Testing whether energies add for a linear-plus-cubic potential in three dimensions

(a) A particle in three dimensions has H = −∇² + V with V = r³ + r/4 (ħ²/2m = 1). E₀ is its lowest energy with angular momentum ℓ = 1. Writing ψ = rYf(r), with Y a spherical harmonic, makes f a radial function in 5 dimensions, with ∇²f = f″ + 4f′/r and weight r⁴. Let e₁ and e₂ be the corresponding energies with V replaced by V₁ = r³ and by V₂ = r/4. Prove or refute the claim E₀ ≥ e₁ + e₂.
(b) As in (a), with V = r³ + 2r and V₂ = 2r.

Bounds are rounded outwards (lower ones down, upper ones up). Percentages and bounds on e₁ + e₂ come from the rounded numbers as printed.

(a) Adding the two Hamiltonians counts the kinetic energy twice, so the claim is not automatic. For real W(r), integrating ‖f′ + Wf‖² by parts gives H = A†A + U, with A = d/dr + W and U = V + div W − W², where div W = W′ + 4W/r (it is enough to treat f that vanish near r = 0). As A†A ≥ 0, H ≥ inf U, and a number lies under U if the difference can be written with no negative term.

For V₁. With W = ar, U = r³ − a²r² + 5a, and inf U is largest near a = 1.41. For W = 7r/5,
  div W = 7 and W² = 49r²/25
  U = r³ − 49r²/25 + 7
  U − 147/25 = r³ − 49r²/25 + 28/25 = (r − 4/3)²(r + 17/75) + (12/25)(r − 11/9)² ≥ 0
so e₁ ≥ 147/25 = 5.88.

For V₂. With W = a, U = r/4 − a² + 4a/r, and inf U is largest near a = 0.630. For W = 1/2,
  div W = 2/r and W² = 1/4
  U = r/4 − 1/4 + 2/r
  r(U − 9/8) = r²/4 − 11r/8 + 2 = (1/4)(r − 11/4)² + 7/64 ≥ 0
so e₂ ≥ 9/8 > 1.12.

For V. The state f = e^(−a²r²/2) has ⟨rⁿ⁺²⟩/⟨rⁿ⟩ = (n + 5)/(2a²) and ⟨r⟩ = 8/(3√π·a), and kinetic energy 5a²/2. So ⟨H⟩ = 5a²/2 + 8/(√π·a³) + 2/(3√π·a), which has a minimum near a = 1.23, and a = 5/4 gives E₀ ≤ 125/32 + 512/(125√π) + 8/(15√π) < 6.52.

So E₀ ≤ 6.52 < 7.00 ≤ e₁ + e₂, and the claim is false. Numerically (uncertified) e₁ ≈ 6.192, e₂ ≈ 1.334 and E₀ ≈ 6.501, so the sum is off by 16% of the height above the bottom of the well.

(b) For V₁. With W = ar, U = r³ − a²r² + 5a, and inf U is largest near a = 1.41. For W = 3r/2,
  div W = 15/2 and W² = 9r²/4
  U = r³ − 9r²/4 + 15/2
  U − 29/5 = r³ − 9r²/4 + 17/10 = (r − 3/2)²(r + 3/4) + 1/80 ≥ 0
so e₁ ≥ 29/5 = 5.8.

For V₂. With W = a, U = 2r − a² + 4a/r, and inf U is largest near a = 1.26. For W = 1,
  div W = 4/r and W² = 1
  U = 2r − 1 + 4/r
  r(U − 23/5) = 2r² − 28r/5 + 4 = 2(r − 7/5)² + 2/25 ≥ 0
so e₂ ≥ 23/5 = 4.6.

For V. The state f = e^(−a²r²/2) has ⟨rⁿ⁺²⟩/⟨rⁿ⟩ = (n + 5)/(2a²) and ⟨r⟩ = 8/(3√π·a), and kinetic energy 5a²/2. So ⟨H⟩ = 5a²/2 + 8/(√π·a³) + 16/(3√π·a), which has a minimum near a = 1.30, and a = 4/3 gives E₀ ≤ 40/9 + 27/(8√π) + 4/√π = 40/9 + 59/(8√π) < 8.61.

So E₀ ≤ 8.61 < 10.40 ≤ e₁ + e₂, and the claim is false. Numerically (uncertified) e₁ ≈ 6.192, e₂ ≈ 5.336 and E₀ ≈ 8.590, so the sum is off by 34% of the height above the bottom of the well.